Bounding an observable with 2-RDM conditions: one C=N bond and one lone pair of the anion [CH-]=N

The anion CH₂N⁻ (SMILES [CH-]=N). Bond lengths in Å: C–N 1.28. We keep 6 electrons in 5 atom-centred combinations of RHF/6-31G orbitals, and freeze the other 10. They are 1 = sp(C→N), 2 = sp(N→C), 3 = p(C), 4 = p(N), 5 = sp(C).

H = Σ h_pq E_pq + ½ Σ (pq|rs)(E_pq E_rs − δ_qr E_ps), where E_pq = a_p†a_q + b_p†b_q, and a and b annihilate up and down electrons. Our bounds are for this finite model, defined by these rounded integrals, with h_pq = h_qp, (pq|rs) = (qp|rs) = (rs|pq) and all others zero. All energies are in millihartree.
h11 = −2636, h22 = −2873, h33 = −2322, h44 = −2332, h55 = −2314, h12 = −701, h15 = −162, h25 = −1, h34 = −94
(11|11) = 798, (11|22) = 574, (11|33) = 610, (11|44) = 428, (11|55) = 531, (22|22) = 990, (22|33) = 421, (22|44) = 713, (22|55) = 358, (33|33) = 609, (33|44) = 346, (33|55) = 536, (44|44) = 700, (44|55) = 294, (55|55) = 637
(12|12) = 17, (13|13) = 69, (14|14) = 5, (15|15) = 39, (23|23) = 2, (24|24) = 84, (25|25) = 12, (34|34) = 6, (35|35) = 75, (45|45) = 2
(11|12) = 32, (11|15) = 31, (11|25) = −6, (11|34) = −9, (22|12) = 21, (22|15) = 30, (22|25) = −60, (22|34) = −16, (33|12) = 7, (33|15) = 17, (33|25) = 10, (33|34) = −14, (44|12) = 2, (44|15) = 24, (44|25) = −41, (44|34) = −18, (55|12) = −8, (55|15) = −7, (55|25) = 28, (55|34) = −17
(12|15) = 7, (12|25) = −4, (12|34) = 6, (13|14) = 8, (13|23) = 4, (13|24) = 23, (13|35) = 40, (13|45) = −3, (14|23) = 3, (14|24) = 8, (14|35) = 5, (14|45) = −1, (15|25) = −9, (15|34) = 3, (23|24) = 3, (23|35) = 5, (24|35) = 11, (24|45) = −9, (35|45) = −6

We want two-sided bounds on A = n2, the number of electrons in sp(N→C), in the lowest singlet. Which conditions matter for it? The variational 2-RDM (two-electron reduced density matrix) lower bound, or bootstrap, is a semidefinite program. Its unknowns are the one- and two-body moments (expectation values), and it minimizes ⟨H⟩ under conditions that the true state meets. The moments that it finds, the minimizer, need not be those of any state. They can be taken real, and averaged over spin rotations and the changes of orbitals' signs that leave H unchanged. We start with the sum rules ⟨N⟩ = 6, ⟨E_pq N⟩ = 6⟨E_pq⟩ and ⟨S²⟩ = 0, and with ⟨O†O⟩ ≥ 0 for every O that removes two electrons (the P condition), adds two (Q) or moves one (G). To bound A, we minimize ⟨A⟩ or ⟨−A⟩ instead, with the ceiling ⟨H⟩ ≤ −9326.50, which is just above the energy of the trial state. At each step we try further conditions, going on to larger ones, up to a limit, if none gains much. We shortlist them by their results, and from that list keep the cheapest that narrows the range at least two thirds as much as the best. Tables also give the gain in the energy bound.

For orbital 1, say, α1 = a1†a1, β1 = b1†b1, α1′ = 1 − α1, n1 = E11, m1 = 2 − n1, q1 = n1 − 1, S1 is its spin, and s1 projects on single occupation. A configuration lists the number of electrons in each orbital. We compare with a trial state, here the lowest singlet eigenvector, at −9326.503. Its main configurations, with their weights rounded down, are 11112 31.2%, 02112 20.1%, 11022 19.0%, 02022 7.9%, 20112 7.5%, 20022 7.2%. Numbers are computed in floating point unless they are called proved. Proved bounds are rounded outwards. Unproved energies and gains can be off by 1 in their last digit, as we round them so that they add up. Working uses the printed numbers, an expectation value given without working uses the unrounded moments, and a 0 may be a small number rounded.

The trial state has ⟨A⟩ = 1.1589. Adding λA to H, made Hermitian, would change its energy by λ⟨A⟩ − ½χλ² to second order, with χ = 0.641 per hartree. So actual states with a small extra energy g can shift ⟨A⟩ by about √(2χg). P, Q and G bound the energy by −9328.434, which is g = 1.934 below the ceiling, and that suggests a range of ±0.0498. Diagonalizing H + λA for all λ shows that actual singlet states within that g shift it by −0.0500 and +0.0496 at most.

Step 1. The range is 1.1101 to 1.2096, a width of 0.0995. We always look at the end that is further from the trial state's value. Here that is the upper end, the minimizer of ⟨−A⟩. We show a few of the moments, rounded, in units of 10⁻⁴. We mostly pick ones that differ a lot from the trial state's, or that A or a test below depends on.
moment | meaning | trial state | minimizer
n2 | electrons in sp(N→C) | 11589 | 12096
q1 | excess electrons in sp(C→N) | −1570 | −2066
q2 | excess electrons in sp(N→C) | 1589 | 2096
q1q2 | excess electrons in sp(C→N) times excess electrons in sp(N→C) | −4629 | −4683
q1q3 | excess electrons in sp(C→N) times excess electrons in p(C) | −176 | −52
S2·S3 | spin correlation of sp(N→C) and p(C) | −166 | −210
E15 | an electron from sp(C) to sp(C→N) | 85 | 145
Against the trial state, the minimizer changes the terms of H that move no electrons by −12.87. Among the others, it saves most on moving an electron from sp(C) to sp(C→N) (−1.53), then an electron from p(C) to p(N) (−0.47).

In the first two steps we search separately for broken equations ⟨[H, E_pq]⟩ = 0, and may reserve a numbered test for one of them, even if other kinds of test promise more. To find the other numbered tests, we scan thousands of simple inequalities at the minimizer, and pick a few that it breaks, favouring short ones with a large estimated gain.

(1) An eigenstate's energy doesn't change to first order when sp(N→C) is rotated into sp(C→N), so ⟨[H, E12]⟩ = 0. We write out the commutator's largest terms, with the moments as plain numbers, and add the others last.
⟨[H, E12]⟩ = ⟨650 E21 − 382 E21n2 − 678.5 q2 + 678.5 q1 − 190 E21m1 − 285 E21q4 + 189 E21q3 + …⟩ = 650(0.9619) − 382(0.5943) − 678.5(0.2096) + 678.5(−0.2066) − 190(0.5935) − 285(0.2568) + 189(−0.2543) + 42.76 = −75.435, which is impossible.

Erdahl's T2 condition is ⟨O†O + OO†⟩ ≥ 0 for any sum O of products of a creator followed by two annihilators. The three-body terms cancel.
(2) This tests the amplitude for moving an electron from p(C) to p(N) with the T2 operators u = b3†a1a2, v = b4†a1a5 and w = b3†a1a5, writing (u,v) for ⟨u†v + vu†⟩.
(u,u) = ⟨α1α2β3′ + α1′α2′β3⟩ = ⟨β3 + α1α2 − α1β3 − α2β3⟩ = 3764 + 16 − 1288 − 2493 = −1, which is already impossible
(v,v) = ⟨α1β4′α5 + α1′β4α5′⟩ = ⟨α1 − α1β4 − α1α5′ + β4α5′⟩ = 3967 − 2709 − 33 + 43 = 1268
(w,w) = ⟨α1β3′α5 + α1′β3α5′⟩ = ⟨α1 − α1β3 − α1α5′ + β3α5′⟩ = 3967 − 1288 − 33 + 45 = 2691
(u,v) = ⟨−a2†b4†b3a5⟩ = −28
(u,w) = ⟨a2†a5α1 − a2†a5β3⟩ = −35 − (−32) = −3
(v,w) = ⟨−b4†b3α1 + b4†b3α5′⟩ = −1720 + 2 = −1718
For O = 18u + 3v + 2w, (O,O) = 324(−1) + 9(1268) + 4(2691) + 108(−28) + 72(−3) + 12(−1718) = −2004, which is impossible. The trial state gives 1713.

(3) X = q1 + q2, the electrons in sp(C→N) and sp(N→C) less 2, takes integer values, so X² ≥ X.
⟨X⟩ = ⟨q1 + q2⟩ = −2066 + 2096 = 30
⟨X²⟩ = ⟨2 − s1 − s2 + 2 q1q2⟩ = 20000 − 5307 − 5309 + 2(−4683) = 18
⟨½X(X − 1)⟩ = ½(18) − ½(30) = −6, which is impossible. The trial state gives 7.3.

T1 is like T2, but for products of three annihilators. Braces limit O to some orbitals. Three sets in braces give the orbitals for each of O's three factors. We can ask that a few orbitals have a positive reduced density matrix, with only the electron numbers and spins that the other orbitals can complete. Its higher moments are new unknowns, shared with any other condition on those orbitals. The Brillouin conditions are ⟨[H, E_pq]⟩ = 0, which holds in any eigenstate. The stability condition is ⟨[O†, [H, O]]⟩ ≥ 0 for every combination O of the E_pq, which keeps N and S and so can't lower the energy.
A condition's cost is its number of Lagrange multipliers: one for an equation or inequality, and r(r + 1)/2 for each spin block with r rows, which makes 1000 for P, Q and G.
To search for good orbitals for a type of condition, we estimate the gains of many choices for the end that we look at, solve with up to three of the most promising, and list the best for that end. Other candidates may just take the orbitals of a numbered test. In all we solve with 16 conditions, and list 10.
condition | cost | energy gain | least ⟨A⟩ | greatest ⟨A⟩ | width
(1) alone | 1 | 0.000 | 1.1416 | 1.1781 | 0.0365
(3) alone | 1 | 0.037 | 1.1106 | 1.2092 | 0.0986
(2) alone | 1 | 0.064 | 1.1108 | 1.2088 | 0.0980
(3) for every choice of orbitals | 10 | 0.037 | 1.1106 | 1.2092 | 0.0986
Brillouin conditions | 10 | 0.000 | 1.1513 | 1.1683 | 0.0170
T1 on {2}{1,5}{1,2,5} | 22 | 0.106 | 1.1113 | 1.2081 | 0.0968
T1 on {1,2,5} | 37 | 0.173 | 1.1119 | 1.2070 | 0.0951
T2 on {1,2} | 39 | 0.000 | 1.1101 | 1.2096 | 0.0995
density matrix of {1,2,5} | 91 | 0.533 | 1.1168 | 1.2015 | 0.0847
stability condition | 325 | 0.000 | 1.1101 | 1.2096 | 0.0995
The Brillouin conditions close 0% of the energy gap, but 83% of the range. We keep (1) alone.

Step 2. We look at the upper end, the minimizer of ⟨−A⟩.
moment | meaning | trial state | minimizer
n2 | electrons in sp(N→C) | 11589 | 11781
q3 | excess electrons in p(C) | −2765 | −2030
q4 | excess electrons in p(N) | 2844 | 2095
S2·S3 | spin correlation of sp(N→C) and p(C) | −166 | −213
E15 | an electron from sp(C) to sp(C→N) | 85 | 237

(4) An eigenstate's energy doesn't change to first order when p(C) is rotated into p(N), so ⟨[H, E43]⟩ = 0.
⟨[H, E43]⟩ = ⟨−562 E43 + 342 E43n4 + 251 E43m3 + 292 E43q2 + 82 E23E42 + 168.5 q4 − 168.5 q3 + …⟩ = −562(0.9028) + 342(0.5928) + 251(0.5924) + 292(0.1694) + 82(−0.5247) + 168.5(0.2095) − 168.5(−0.203) + 36.35 ≈ −43.65, which is impossible.

(5) This tests the amplitude for moving an electron from p(C) to p(N) with the T2 operators u = b3†a1a2, v = b3†a2a5 and w = b4†a2a5.
(u,u) = ⟨α1α2β3′ + α1′α2′β3⟩ = ⟨β3 + α1α2 − α1β3 − α2β3⟩ = 3985 + 19 − 1440 − 2563 = 1
(v,v) = ⟨α2β3′α5 + α2′β3α5′⟩ = ⟨α2 − α2β3 − α2α5′ + β3α5′⟩ = 5891 − 2563 − 31 + 42 = 3339
(w,w) = ⟨α2β4′α5 + α2′β4α5′⟩ = ⟨α2 − α2β4 − α2α5′ + β4α5′⟩ = 5891 − 3351 − 31 + 41 = 2550
(u,v) = ⟨−a1†a5α2 + a1†a5β3⟩ = −119 + 76 = −43
(u,w) = ⟨a1†b4†b3a5⟩ = −11
(v,w) = ⟨−b4†b3α2 + b4†b3α5′⟩ = −2700 + 4 = −2696
For O = 10u + v + w, (O,O) = 100(1) + 3339 + 2550 + 20(−43) + 20(−11) + 2(−2696) = −483, which is impossible. The trial state gives 631.

Doublet or quartet limits O to that spin. A triangle inequality says that the probabilities of an occupation pattern on three spin orbitals and of its opposite have a nonnegative sum.
We solve with 13 conditions, and list 9.
condition | cost | energy gain | least ⟨A⟩ | greatest ⟨A⟩ | width
(4) alone | 1 | 0.000 | 1.1505 | 1.1696 | 0.0191
(5) alone | 1 | 0.035 | 1.1416 | 1.1780 | 0.0364
Brillouin conditions | 10 | 0.000 | 1.1513 | 1.1683 | 0.0170
T2 on {3,4}†{2}{1,5} | 46 | 0.072 | 1.1420 | 1.1779 | 0.0359
quartet T1 | 55 | 0.000 | 1.1416 | 1.1781 | 0.0365
all triangle inequalities | 240 | 0.010 | 1.1416 | 1.1781 | 0.0365
density matrices of {1,2,3}, {1,2,4} and {1,2,5} | 273 | 0.797 | 1.1451 | 1.1728 | 0.0277
doublet T1 on {2,5}{1,2,5}{1,3,4,5} | 300 | 0.445 | 1.1435 | 1.1755 | 0.0320
T1 on {2,5}{1,2,5}{1,3,4,5} | 328 | 0.445 | 1.1435 | 1.1755 | 0.0320
We keep (4) alone.

Step 3. We look at the upper end, the minimizer of ⟨−A⟩.
moment | meaning | trial state | minimizer
n2 | electrons in sp(N→C) | 11589 | 11696
s4 | p(N) singly occupied | 5903 | 6322
S3·S4 | spin correlation of p(C) and p(N) | −4414 | −4719
E15 | an electron from sp(C) to sp(C→N) | 85 | 380
E21n2 | an electron from sp(C→N) to sp(N→C), times electrons in sp(N→C) | 5717 | 5765

(6) This tests the amplitude for moving a pair from sp(C) to sp(C→N) with the T1 operators u = a1b1a2, v = a1a2b2 and w = a2a5b5.
(u,u) = ⟨α1β1α2 + α1′β1′α2′⟩ = ⟨1 − α1 − β1 − α2 + α1β1 + α1α2 + β1α2⟩ = 12
(v,v) = ⟨α1α2β2 + α1′α2′β2′⟩ = ⟨1 − α1 − α2 − β2 + α1α2 + α1β2 + α2β2⟩ = 13
(w,w) = ⟨α2α5β5 + α2′α5′β5′⟩ = ⟨α2 − α2α5′ − α2β5′ + α5′β5′⟩ = 5822
(u,v) = ⟨b2†b1 − b2†b1α1 − b2†b1α2⟩ = −8
(u,w) = ⟨a1†b1†b5a5⟩ = −183
(v,w) = ⟨−a1†b2†b5a5⟩ = −170
For O = 17u + 16v + w, (O,O) = 289(12) + 256(13) + 5822 + 544(−8) + 34(−183) + 32(−170) = −3396, which is impossible. The trial state gives 3161.

(7) This tests the amplitude for moving two electrons from p(N) and sp(C) to sp(C→N) and p(C) with the T2 operators u = b5†a3a5, v = b5†a4a5 and w = b5†a1a3.
(u,u) = ⟨α3α5β5′ + α3′α5′β5⟩ = ⟨α5′ − α3α5′ + α3β5′ − α5′β5′⟩ = 3
(v,v) = ⟨α4α5β5′ + α4′α5′β5⟩ = ⟨α5′ − α4α5′ + α4β5′ − α5′β5′⟩ = 15
(w,w) = ⟨α1α3β5′ + α1′α3′β5⟩ = ⟨1 − α1 − α3 − β5′ + α1α3 + α1β5′ + α3β5′⟩ = 3598
(u,v) = ⟨−a4†a3α5′ + a4†a3β5′⟩ = 5
(u,w) = ⟨a1†a5 − a1†a5α3 − a1†a5β5′⟩ = 34
(v,w) = ⟨a1†a3†a5a4⟩ = −203
For O = 15u − 14v − w, (O,O) = 225(3) + 196(15) + 3598 − 420(5) − 30(34) + 28(−203) = −1591, which is impossible. The trial state gives 3142.

T2′ extends T2 by letting each of its two squares add its own single annihilators, on any of the same orbitals, to O.
We solve with 16 conditions, and list 8.
condition | cost | energy gain | least ⟨A⟩ | greatest ⟨A⟩ | width
(7) alone | 1 | 0.000 | 1.1505 | 1.1694 | 0.0189
(6) with any coefficients | 6 | 0.091 | 1.1505 | 1.1693 | 0.0188
Brillouin conditions | 10 | 0.000 | 1.1513 | 1.1683 | 0.0170
T1 on {1,2,5} | 37 | 0.173 | 1.1508 | 1.1690 | 0.0182
T2′ on {1,2} | 81 | 0.000 | 1.1505 | 1.1696 | 0.0191
density matrix of {1,2,5} | 91 | 0.533 | 1.1515 | 1.1675 | 0.0160
T1 on {1,2,3,5} | 220 | 0.243 | 1.1509 | 1.1685 | 0.0176
quartet T2 on {1,2,3,4,5}†{1,3,4}{2,3,4} | 465 | 0.835 | 1.1528 | 1.1661 | 0.0133
The Brillouin conditions close 0% of the energy gap, and 11% of the range. We keep quartet T2 on {1,2,3,4,5}†{1,3,4}{2,3,4}.

Step 4. We look at the upper end, the minimizer of ⟨−A⟩.
moment | meaning | trial state | minimizer
n2 | electrons in sp(N→C) | 11589 | 11661
s4 | p(N) singly occupied | 5903 | 6192
S3·S4 | spin correlation of p(C) and p(N) | −4414 | −4627
E15 | an electron from sp(C) to sp(C→N) | 85 | 302
E15² | a pair from sp(C) to sp(C→N) | −182 | −302

We solve with 10 conditions, and list 6.
condition | cost | energy gain | least ⟨A⟩ | greatest ⟨A⟩ | width
Brillouin conditions | 10 | 0.006 | 1.1535 | 1.1652 | 0.0117
density matrix of {1,2,5} | 91 | 0.204 | 1.1534 | 1.1653 | 0.0119
all triangle inequalities | 240 | 0.000 | 1.1528 | 1.1661 | 0.0133
density matrices of {1,2,3}, {1,2,4} and {1,2,5} | 273 | 0.357 | 1.1538 | 1.1648 | 0.0110
T2 on {1,2,5} | 423 | 0.032 | 1.1528 | 1.1659 | 0.0131
doublet T1 | 820 | 0.490 | 1.1543 | 1.1642 | 0.0099
We keep the density matrices of {1,2,3}, {1,2,4} and {1,2,5}.

Step 5. We look at the upper end, the minimizer of ⟨−A⟩.
moment | meaning | trial state | minimizer
n2 | electrons in sp(N→C) | 11589 | 11648
s3 | p(C) singly occupied | 5903 | 6142
S3·S4 | spin correlation of p(C) and p(N) | −4414 | −4592
E15 | an electron from sp(C) to sp(C→N) | 85 | 259
E15² | a pair from sp(C) to sp(C→N) | −182 | −265

We solve with 13 conditions, and list 6.
condition | cost | energy gain | least ⟨A⟩ | greatest ⟨A⟩ | width
Brillouin conditions | 10 | 0.005 | 1.1545 | 1.1641 | 0.0096
T1 on {1,2,3,4} | 220 | 0.000 | 1.1538 | 1.1648 | 0.0110
all triangle inequalities | 240 | 0.000 | 1.1538 | 1.1648 | 0.0110
quartet T2 on {1,3,4,5} | 300 | 0.004 | 1.1538 | 1.1648 | 0.0110
density matrix of {1,3,4,5} | 475 | 0.461 | 1.1556 | 1.1622 | 0.0066
T2 on {3,4,5}†{2,4}{1,3,5} | 837 | 0.022 | 1.1539 | 1.1647 | 0.0108
We keep the density matrix of {1,3,4,5}.

For comparison, we add whole conditions to P, Q and G in place of ours.
condition | cost | energy gap | width | width with the Brillouin conditions too
all of T1 | 875 | 0.701 | 0.0600 | 0.0093
all of T2′ | 10455 | 0.032 | 0.0134 | 0.0021

For the conditions that we kept, the Lagrange multipliers write A and −A as constants plus terms with nonnegative expectation values (sum-of-squares certificates, too long to print). Rounding them and the trial state, checking in exact arithmetic and rounding the result outwards proves 1.1555 ≤ ⟨A⟩ ≤ 1.1623.